Using the spin of an open shell in a 2-RDM bound: 7 electrons in 6 orbitals of the radical anion of thioketene with the three bonds at C1 each 16° out of plane

C₂H₂S⁻, the radical anion of thioketene (SMILES C=C=S, with its heavy atoms numbered from the left), with the three bonds at C1 each 16° out of plane. Bond lengths in Å: C1–C2 1.32; C2–S 1.66; C1–H5 1.09. We keep 7 electrons in 6 localized ROHF/cc-pVDZ orbitals of the doublet, and freeze the other 24. Filled in the mean field: 1 = σ(C1–H5), 2 = π(C1–C2), 3 = π(C2–S). Half filled: 4 = π*(C2–S). Empty: 5 = π*(C1–C2), 6 = σ*(C1–H5).

H = Σ h_pq E_pq + ½ Σ (pq|rs)(E_pq E_rs − δ_qr E_ps), where E_pq = a_p†a_q + b_p†b_q, and a and b annihilate up and down electrons. Our bounds are for this finite model, defined by these rounded integrals, with h_pq = h_qp, (pq|rs) = (qp|rs) = (rs|pq) and all others zero. Repulsion integrals under 10 were replaced by their mean field. All energies are in millihartree.
h11 = −2510, h22 = −2199, h33 = −1682, h44 = −1886, h55 = −1909, h66 = −1674, h12 = 22, h13 = 13, h14 = 11, h15 = −49, h16 = −215, h23 = 3, h24 = 2, h25 = −23, h26 = 33, h34 = −249, h36 = 7, h45 = −1, h46 = 27, h56 = 57
(11|11) = 665, (11|22) = 399, (11|33) = 176, (11|44) = 269, (11|55) = 342, (11|66) = 622, (22|22) = 464, (22|33) = 228, (22|44) = 334, (22|55) = 427, (22|66) = 410, (33|33) = 421, (33|44) = 320, (33|55) = 289, (33|66) = 179, (44|44) = 478, (44|55) = 413, (44|66) = 269, (55|55) = 483, (55|66) = 351, (66|66) = 631
(12|12) = 24, (14|14) = 10, (15|15) = 15, (16|16) = 148, (24|24) = 10, (25|25) = 114, (26|26) = 19, (34|34) = 64, (45|45) = 23, (56|56) = 13
(11|12) = −16, (11|13) = 20, (11|14) = 43, (11|15) = 29, (11|25) = 82, (11|26) = −16, (11|34) = 46, (11|36) = −14, (11|46) = −20, (22|16) = 83, (22|25) = 44, (22|34) = 57, (33|14) = −14, (33|16) = 19, (33|25) = −49, (33|34) = −37, (33|36) = 10, (44|12) = 14, (44|13) = −12, (44|14) = −26, (44|16) = 28, (44|25) = −80, (44|34) = 81, (44|36) = 10, (44|46) = 24, (55|14) = −16, (55|16) = 67, (55|25) = −42, (55|34) = 69, (55|46) = 14, (66|12) = −14, (66|13) = 18, (66|14) = 36, (66|15) = 25, (66|16) = 12, (66|25) = 90, (66|26) = −13, (66|34) = 45, (66|36) = −14, (66|46) = −21
(12|15) = 13, (12|25) = −20, (12|26) = 17, (12|56) = 13, (14|16) = −12, (14|25) = 16, (15|26) = 10, (15|56) = 10, (16|25) = 35, (16|46) = 17, (16|56) = 12, (24|45) = −12, (25|34) = −19, (25|46) = −11, (26|56) = 13

How cheaply can we narrow the window on the energy E of the lowest doublet, and how much comes from its spin alone? The variational 2-RDM (two-electron reduced density matrix) lower bound, or bootstrap, is a semidefinite program. Its unknowns are the one- and two-body moments (expectation values), and it minimizes ⟨H⟩ under conditions that the true state meets. The moments that it finds, the minimizer, need not be those of any state. They can be taken real, and averaged over spin rotations. For an open shell, averaging over rotations makes the program smaller but the bound weaker. We start with the sum rules ⟨N⟩ = 7, ⟨E_pq N⟩ = 7⟨E_pq⟩ and ⟨S²⟩ = ¾, and with ⟨O†O⟩ ≥ 0 for every O that removes two electrons (the P condition), adds two (Q) or moves one (G). Our plan from the start is to take the state with Sz = S in place of the average over rotations. In the first step we compare that with some cheap conditions, and then we set a target for the gap. At each later step we try further conditions, going on to larger ones, up to a limit, if none gains much. We shortlist them by their results, and from that list keep the cheapest that meets the target, or else the cheapest that gains at least three quarters as much as the best.

For orbital 1, say, α1 = a1†a1, β1 = b1†b1, α1′ = 1 − α1, n1 = E11, m1 = 2 − n1, q1 = n1 − 1, S1 is its spin, and z1, s1 and d1 project on zero, single and double occupation. A configuration lists the number of electrons in each orbital. The upper bound comes from a trial state, here the lowest doublet eigenvector, at −8227.194. Its main configurations, with their weights rounded down, are 222100 96.1%, 202120 2.1%, 022102 0.70%, 212110 0.55%, 112111 0.16%, 211210 0.11%. Numbers are computed in floating point unless they are called proved. Proved bounds are rounded outwards. Unproved energies and gains can be off by 1 in their last digit, as we round them so that they add up. Working uses the printed numbers, an expectation value given without working uses the unrounded moments, and a 0 may be a small number rounded.

Step 1. P, Q and G give −8232.233, which leaves a gap of 5.039. We show a few of the moments, rounded, in units of 10⁻⁴. We mostly pick ones that differ a lot from the trial state's, or that a test below depends on.
moment | meaning | trial state | minimizer
d6 | σ*(C1–H5) doubly occupied | 76 | 95
m2n5 | holes in π(C1–C2) times electrons in π*(C1–C2) | 954 | 1157
m2n6 | holes in π(C1–C2) times electrons in σ*(C1–H5) | 35 | 207
n5n6 | electrons in π*(C1–C2) times electrons in σ*(C1–H5) | 29 | 215
S4·S6 | spin correlation of π*(C2–S) and σ*(C1–H5) | −1 | −37
E52² | a pair from π(C1–C2) to π*(C1–C2) | −2881 | −3053
E42E54 | electrons from π(C1–C2) to π*(C2–S) and from π*(C2–S) to π*(C1–C2) | 1104 | 1585
Against the trial state, the minimizer changes the terms of H that move no electrons by +5.49. Among the others, it saves most on moving a pair from π(C1–C2) to π*(C1–C2) (−1.95), then a pair from σ(C1–H5) to σ*(C1–H5) (−1.54), then two electrons from σ(C1–H5) and π(C1–C2) to π*(C2–S) and π*(C1–C2) (−1.53).

In this step we search separately for inequalities that involve the total spin, and reserve up to two numbered tests for them, even if other kinds of test promise more. To find the other numbered tests, we scan thousands of simple inequalities and equations at the minimizer, and pick a few that it breaks, favouring short ones with a large estimated gain.

(1) While σ*(C1–H5) holds one electron, the other orbitals have spin 0 or 1, to make ½ in all. Then S6·S = ½(S² + S6² − (S − S6)²) is ¾ or −¼. So S6·S ≥ −¼ s6.
⟨S6·S⟩ = ⟨¾ s6 + S1·S6 + S2·S6 + S3·S6 + S4·S6 + S5·S6⟩ = ¾(12) + (−7) + 14 + 0 + (−37) + (−14) = −35
⟨¼ s6 + S6·S⟩ = ¼(12) + (−35) = −32, which is impossible. The trial state gives 7.6.

Erdahl's T2 condition is ⟨O†O + OO†⟩ ≥ 0 for any sum O of products of a creator followed by two annihilators. The three-body terms cancel.
(2) This tests the amplitude for moving an electron from π(C1–C2) to π*(C1–C2) with the T2 operators u = a4†a2a5, v = b4†a2b2 and w = b4†a5b5, writing (u,v) for ⟨u†v + vu†⟩.
(u,u) = ⟨α2α4′α5 + α2′α4α5′⟩ = ⟨¼ m2 + ¼ n5 + ¼ m2q4 − ¼ m2n5 − ¼ q4n5 − ⅓ S2·S4 + ⅓ S2·S5 − ⅓ S4·S5⟩ = ¼(618) + ¼(619) + ¼(−88) − ¼(1157) − ¼(−90) − ⅓(−6) + ⅓(−42) − ⅓(42) = −5.5, which is already impossible
(v,v) = ⟨α2β2β4′ + α2′β2′β4⟩ = ⟨½ − ½ m2 − ½ q4 + z2 + ½ m2q4⟩ = 5000 − ½(618) − ½(22) + 268 + ½(−88) = 4904
(w,w) = ⟨β4′α5β5 + β4α5′β5′⟩ = ⟨½ + ½ q4 − ½ n5 + d5 − ½ q4n5⟩ = 5000 + ½(22) − ½(619) + 276 − ½(−90) = 5022.5
(u,v) = ⟨a5†b4†b2a4⟩ = ⟨⅙ E52 + ⅙ E52q4 + ⅓ E42E54⟩ = ⅙(−496) + ⅙(0) + ⅓(1585) ≈ 446
(u,w) = ⟨−a4†b5†b4a2⟩ = ⟨−⅙ E52 − ⅙ E52q4 − ⅓ E42E54⟩ = −⅙(−496) − ⅙(0) − ⅓(1585) ≈ −446
(v,w) = ⟨a5†b5†b2a2⟩ = ⟨½ E52²⟩ = ½(−3053) = −1526.5
For O = 17u − v + w, (O,O) = 289(−5.5) + 4904 + 5022.5 − 34(446) + 34(−446) − 2(−1526.5) = −18938, which is impossible. The trial state gives 1747.

(3) An odd number of electrons in σ(C1–H5), π(C1–C2) and σ*(C1–H5) leaves a net spin. With Y = m1 + m2 − n6 − 1 and T = S1 + S2 − S6, Y + 2Tz is odd, so its square is at least 1, and averaging over rotations gives 3Y² + 4T² ≥ 3.
⟨Y²⟩ = ⟨1 − m1 − m2 + 3 n6 + 2 z1 + 2 z2 + 2 d6 + 2 m1m2 − 2 m1n6 − 2 m2n6⟩ = 10000 − 202 − 618 + 3(201) + 2(94) + 2(268) + 2(95) + 2(101) − 2(380) − 2(207) = 9725
⟨T²⟩ = ⟨¾ s1 + ¾ s2 + ¾ s6 + 2 S1·S2 − 2 S1·S6 − 2 S2·S6⟩ = ¾(15) + ¾(83) + ¾(12) + 2(−16) − 2(−7) − 2(14) = 36.5
⟨3Y² + 4T² − 3⟩ = 3(9725) + 4(36.5) − 30000 = −679, which is impossible. The trial state gives 120. Mixing in 679/799 ≈ 85% of the trial state would repair it, so alone it can close at most that much of the gap.

T1 is like T2, but for products of three annihilators. T2′ extends T2 by letting each of its two squares add its own single annihilators, on any of the same orbitals, to O. Braces limit O to some orbitals. Three sets in braces give the orbitals for each of O's three factors. Doublet or quartet limits O to that spin. We can ask that a few orbitals have a positive reduced density matrix, with only the electron numbers and spins that the other orbitals can complete. Its higher moments are new unknowns, shared with any other condition on those orbitals.
A condition's cost is its number of Lagrange multipliers: one for an equation or inequality, and r(r + 1)/2 for each spin block with r rows, which makes 2034 for P, Q and G. Its least eigenvalue is that of its matrix at the current minimizer, in the moments' units, with a row for each distinct product of operators. Its gain is the rise in the bound when we add it and solve again. A density matrix has a row for each allowed state. Higher moments are chosen to make the least eigenvalue as large as possible, even where kept conditions share them.
Instead of averaging over rotations, we can take the member |ψ⟩ of the multiplet with Sz = S. Its up and down moments are then separate unknowns, the sum rules say that N↑ − 4, N↓ − 3 and S₊ = Σ a_p†b_p annihilate it, and each block has one change in Sz instead of one spin.
To search for good orbitals for a type of condition, we estimate the gains of many choices, solve with up to three of the most promising, and list the best. Other candidates may just take the orbitals of a numbered test. In all we solve with 16 conditions, and list 10.
condition | cost | least eigenvalue | gain
(3) alone | 1 | – | 0.329
(1) for every choice of orbitals | 6 | – | 0.032
(2) for every choice of orbitals | 60 | – | 0.704
T2′ on {2,4} | 81 | −40 | 0.162
density matrix of {2,4,5} | 104 | −11 | 1.254
density matrix of {1,2,6} | 104 | −2.5 | 1.018
quartet T2 on {1,4,5,6} | 300 | −41 | 1.367
T1 on {2,5}{2,5,6}{1,4,5,6} | 328 | −114 | 2.683
density matrix of {2,4,5,6} | 846 | −3.5 | 2.209
P, Q and G for Sz = S | 5772 | – | 2.930
Taking Sz = S gains most in this table, but we put a low cap on the others' cost. Adding all of T1 instead would gain 4.341 at a cost of 2695. As planned, we take Sz = S from now on, and the gap falls to 2.109. We set a target of 0.4.

Step 2.
moment | meaning | trial state | minimizer
d6 | σ*(C1–H5) doubly occupied | 76 | 88
m2n6 | holes in π(C1–C2) times electrons in σ*(C1–H5) | 35 | 136
α3 − β3 | spin density of π(C2–S) | 13 | 32
α4 − β4 | spin density of π*(C2–S) | 9925 | 9893
E61² | a pair from σ(C1–H5) to σ*(C1–H5) | −1696 | −1769

The negative eigenvalues of the whole T2 matrix, over spin orbitals, add up to −2431 in those units, with most weight on products of the orbitals 5†16 (6%), 2†25 (4%), 2†16 (3%) and 1†15 (3%).

(4) In a doublet, the spins of π*(C2–S) and π*(C1–C2) are correlated equally along every axis, since S4·S5 − 3 S4z S5z has spin 2, which can't couple ½ to ½.
⟨S4·S5 − 3 S4z S5z⟩ = ⟨−½ α4α5 + ½ β4α5 + ½ α4β5 − a4†b5†b4a5 − ½ β4β5⟩ = −½(277) + ½(47) + ½(235) − (−2) − ½(18) = −4.5, which is impossible.

(5) X = α1′ + α2′ − β6 takes integer values, so X(X − 1) ≥ 0.
⟨½X(X − 1)⟩ = ⟨β6 + α1′α2′ − α1′β6 − α2′β6⟩ = 93 + 18 − 83 − 41 = −13, which is impossible. The trial state gives 4.2. So alone it can close at most 13/17.2 ≈ 76% of the gap.

(6) W = S5·S6 − 3 S2·S6 vanishes unless σ*(C1–H5) has an unpaired electron. If only orbital 5 has one too, W ≥ −¾, and if only 2 has, W ≥ −¾. If both have, W is −½ in the quartet and ½ ± ½√13 in the doublets. So, rounding down, W ≥ −(11/8) s6.
⟨(11/8) s6 + S5·S6 − 3 S2·S6⟩ = (11/8)(16) + (−11) − 3(13) = −28, which is impossible. The trial state gives 9.1.

Spin-resolved P, Q and G count only the part of O|ψ⟩ whose spin equals its Sz = M ≥ 0. With O′ = [S₊, O] and O″ = [S₊, O′], its squared norm is ⟨O†O⟩ − ⟨O′†O′⟩/(2M + 2) + ⟨O″†O″⟩/(2(2M + 2)(2M + 3)). The quadrupole sum rules say that all two-body operators of spin 2 have zero expectation in a doublet.
We solve with 15 conditions, and list 11.
condition | cost | least eigenvalue | gain
(5) alone | 1 | – | 0.022
quadrupole sum rules | 120 | – | 0.103
(6) for every choice of orbitals | 120 | – | 0.053
T2 on {5,6}†{6}{1,2} | 176 | −22 | 0.216
T2′ on {2,6} | 216 | −21 | 0.077
density matrix of {1,2,6} | 218 | – | 0.532
spin-resolved Q | 786 | −3.1 | 0.027
spin-resolved P | 786 | −5.7 | 0.017
density matrices of {1,2,6}, {1,4,6}, {1,5,6} and {2,5,6} | 872 | – | 1.201
T2′ on {2,5,6}†{6}{1,2,6} | 912 | −23 | 0.393
spin-resolved G | 3294 | −14 | 0.241
We keep the density matrices of {1,2,6}, {1,4,6}, {1,5,6} and {2,5,6}, and the gap falls to 0.908.

Step 3.
moment | meaning | trial state | minimizer
d5 | π*(C1–C2) doubly occupied | 216 | 226
n5n6 | electrons in π*(C1–C2) times electrons in σ*(C1–H5) | 29 | 69
α3 − β3 | spin density of π(C2–S) | 13 | 21
α4 − β4 | spin density of π*(C2–S) | 9925 | 9909
E51E62 | electrons from σ(C1–H5) to π*(C1–C2) and from π(C1–C2) to σ*(C1–H5) | −68 | −216

The negative eigenvalues of T1 add up to −226, led by 126 (16%), 156 (15%), 256 (8%) and 125 (7%). Those of T2 add up to −1035, led by 2†25 (5%), 5†16 (5%), 5†25 (5%) and 2†16 (5%).

(7) This tests the amplitude for moving an electron from π(C1–C2) to π*(C1–C2) with the T2 operators u = a5†b2b5, v = a6†b2b6, w = a6†b1b5 and x = a4†b4b5.
(u,u) = ⟨β2α5′β5 + β2′α5β5′⟩ = ⟨β5 + β2′α5 − β2′β5 − α5β5⟩ = 242 + 252 − 240 − 226 = 28
(v,v) = ⟨β2α6′β6 + β2′α6β6′⟩ = ⟨β6 + β2′α6 − β2′β6 − α6β6⟩ = 91 + 22 − 16 − 83 = 14
(w,w) = ⟨β1β5α6′ + β1′β5′α6⟩ = ⟨β5 − β1′β5 + β1′α6 − β5α6⟩ = 242 − 17 + 86 − 19 = 292
(x,x) = ⟨α4′β4β5 + α4β4′β5′⟩ = ⟨α4 − α4β4 − α4β5 + β4β5⟩ = 9962 − 23 − 236 + 14 = 9717
(u,v) = ⟨−a5†b6†b5a6⟩ = −5
(u,w) = ⟨−a6†b2†b1a5⟩ = 46
(u,x) = ⟨−a5†b4†b2a4⟩ = −513
(v,w) = ⟨b2†b6†b5b1⟩ = −59
(v,x) = 0
(w,x) = ⟨−a6†b4†b1a4⟩ = 13
For O = 18u − 6v − 4w + x, (O,O) = 324(28) + 36(14) + 16(292) + 9717 − 216(−5) − 144(46) + 36(−513) + 48(−59) − 12(0) − 8(13) = −2983, which is impossible. The trial state gives 1454.

We solve with 22 conditions, and list 12. From a long list like this one we also drop some at random, but never the best of all.
condition | cost | least eigenvalue | gain
(7) with any coefficients | 10 | −8.4 | 0.061
quadrupole sum rules | 120 | – | 0.088
T2′ on {1,2} | 216 | 4.9 | 0.000
density matrix of {1,2,6} | 218 | – | 0.000
density matrices of {1,2,5} and {1,3,4} | 436 | – | 0.056
T1 on {1,2,5,6} | 620 | −12 | 0.271
T2′ on {1,5,6}†{6}{2,5} | 744 | −8.9 | 0.069
spin-resolved Q | 786 | −2.1 | 0.017
spin-resolved P | 786 | −2.0 | 0.014
T2′ on {1,3,4} | 1896 | −3.6 | 0.005
T2 on {1,6}†{1,2,5,6}{1,2,5,6} | 2136 | −11 | 0.152
spin-resolved G | 3294 | −7.9 | 0.089
The last addition has cut the gain of the density matrix of {1,2,6} from 0.532 to 0.000. We keep T1 on {1,2,5,6}, and the gap falls to 0.637.

Step 4. The unit is now 10⁻⁵.
moment | meaning | trial state | minimizer
z2 | π(C1–C2) empty | 2180 | 2217
n5n6 | electrons in π*(C1–C2) times electrons in σ*(C1–H5) | 292 | 512
α3 − β3 | spin density of π(C2–S) | 130 | 203
α4 − β4 | spin density of π*(C2–S) | 99254 | 99098
E51E62 | electrons from σ(C1–H5) to π*(C1–C2) and from π(C1–C2) to σ*(C1–H5) | −683 | −1112
Against the trial state, the minimizer changes the terms of H that move no electrons by +1.48. Among the others, it saves most on moving two electrons from σ(C1–H5) and π(C1–C2) to π*(C1–C2) and σ*(C1–H5) (−0.37), then an electron from π(C1–C2) to π*(C1–C2) (−0.24), then two electrons from π(C1–C2) and π(C2–S) to π*(C2–S) and π*(C1–C2) (−0.22).

The negative eigenvalues of T1 add up to −1364, led by 126 (17%), 156 (10%), 146 (6%) and 345 (6%). Those of T2 add up to −6204, led by 5†16 (5%), 2†25 (4%), 2†16 (4%) and 1†12 (3%).

(8) In a doublet, the spins of π(C1–C2) and π*(C1–C2) are correlated equally along every axis, since 3 S2z S5z − S2·S5 has spin 2, which can't couple ½ to ½.
⟨3 S2z S5z − S2·S5⟩ = ⟨−½ α2′α5 + ½ β2′α5 + ½ α2′β5 + a2†b5†b2a5 − ½ β2′β5⟩ = −½(2703) + ½(2485) + ½(2212) + 165 − ½(2352) = −14, which is impossible.

(9) This tests the amplitude for moving an electron from π(C1–C2) to π*(C1–C2) with the T2 operators u = b2†a2a5, v = b1†a2a6 and w = b4†a2a4.
(u,u) = ⟨α2β2′α5 + α2′β2α5′⟩ = ⟨α2′ − α2′β2′ − α2′α5 + β2′α5⟩ = 2730 − 2217 − 2703 + 2485 = 295
(v,v) = ⟨β1′α2α6 + β1α2′α6′⟩ = ⟨α2′ − β1′α2′ + β1′α6 − α2′α6⟩ = 2730 − 151 + 813 − 120 = 3272
(w,w) = ⟨α2α4β4′ + α2′α4′β4⟩ = ⟨α4 − α2′α4 + α2′β4 − α4β4⟩ = 99622 − 2692 + 135 − 231 = 96834
(u,v) = ⟨−a6†b2†b1a5⟩ = 352
(u,w) = ⟨−a5†b4†b2a4⟩ = −5153
(v,w) = ⟨−a6†b4†b1a4⟩ = 246
For O = 19u − 2v + w, (O,O) = 361(295) + 4(3272) + 96834 − 76(352) + 38(−5153) − 4(246) = −7133, which is impossible. The trial state gives 3983.

We solve with 18 conditions, and list 12.
condition | cost | least eigenvalue | gain
(9) with any coefficients | 6 | −20 | 0.008
quadrupole sum rules | 120 | – | 0.075
density matrix of {1,3,4} | 218 | – | 0.010
spin-resolved P | 786 | −10 | 0.004
spin-resolved Q | 786 | −24 | 0.016
T2 on {1,2,4}†{2}{4,5,6} | 846 | −24 | 0.011
T2 on {1,4,6}†{1,4}{2,5} | 1488 | −34 | 0.017
T2′ on {1,3,4} | 1896 | −20 | 0.002
T1 on {1,2,4,5,6} | 2660 | −59 | 0.299
spin-resolved G | 3294 | −66 | 0.072
T1 on {1,4,5}{1,4,5,6}{2,3,4,5,6} | 4694 | −65 | 0.332
T2 on {1,2,5,6}†{1,5}{1,2,5,6} | 5112 | −14 | 0.008
We keep T1 on {1,2,4,5,6}, and the gap falls to 0.338.

That meets the target. All three spin-resolved conditions and the quadrupole sum rules, in place of our additions, would leave 1.713. Leaving out each addition in turn would lose 0.018, 0.000 and 0.299. So the density matrices of {1,2,6}, {1,4,6}, {1,5,6} and {2,5,6}, the costliest that the target can spare, could now be dropped, which would save 872 and leave a gap of 0.356. For comparison, P, Q and G for Sz = S would leave 0.207 with all of T1 at a cost of 8610, or 0.014 with all of T2′ at a cost of 109632.

For the conditions that we kept, the Lagrange multipliers write H as a constant plus terms with nonnegative expectation values (a sum-of-squares certificate, too long to print). Rounding them and the trial state, checking in exact arithmetic and rounding the result outwards proves −8227.533 ≤ E ≤ −8227.194.
Evaluating the certificate in the trial state shows where the remaining gap is, rounded so as to add up: 0.010 in P, 0.032 in Q, 0.200 in G, 0.023 in the density matrices of {1,2,6}, {1,4,6}, {1,5,6} and {2,5,6} and 0.073 in T1 on {1,2,4,5,6}. The other condition has under 0.001.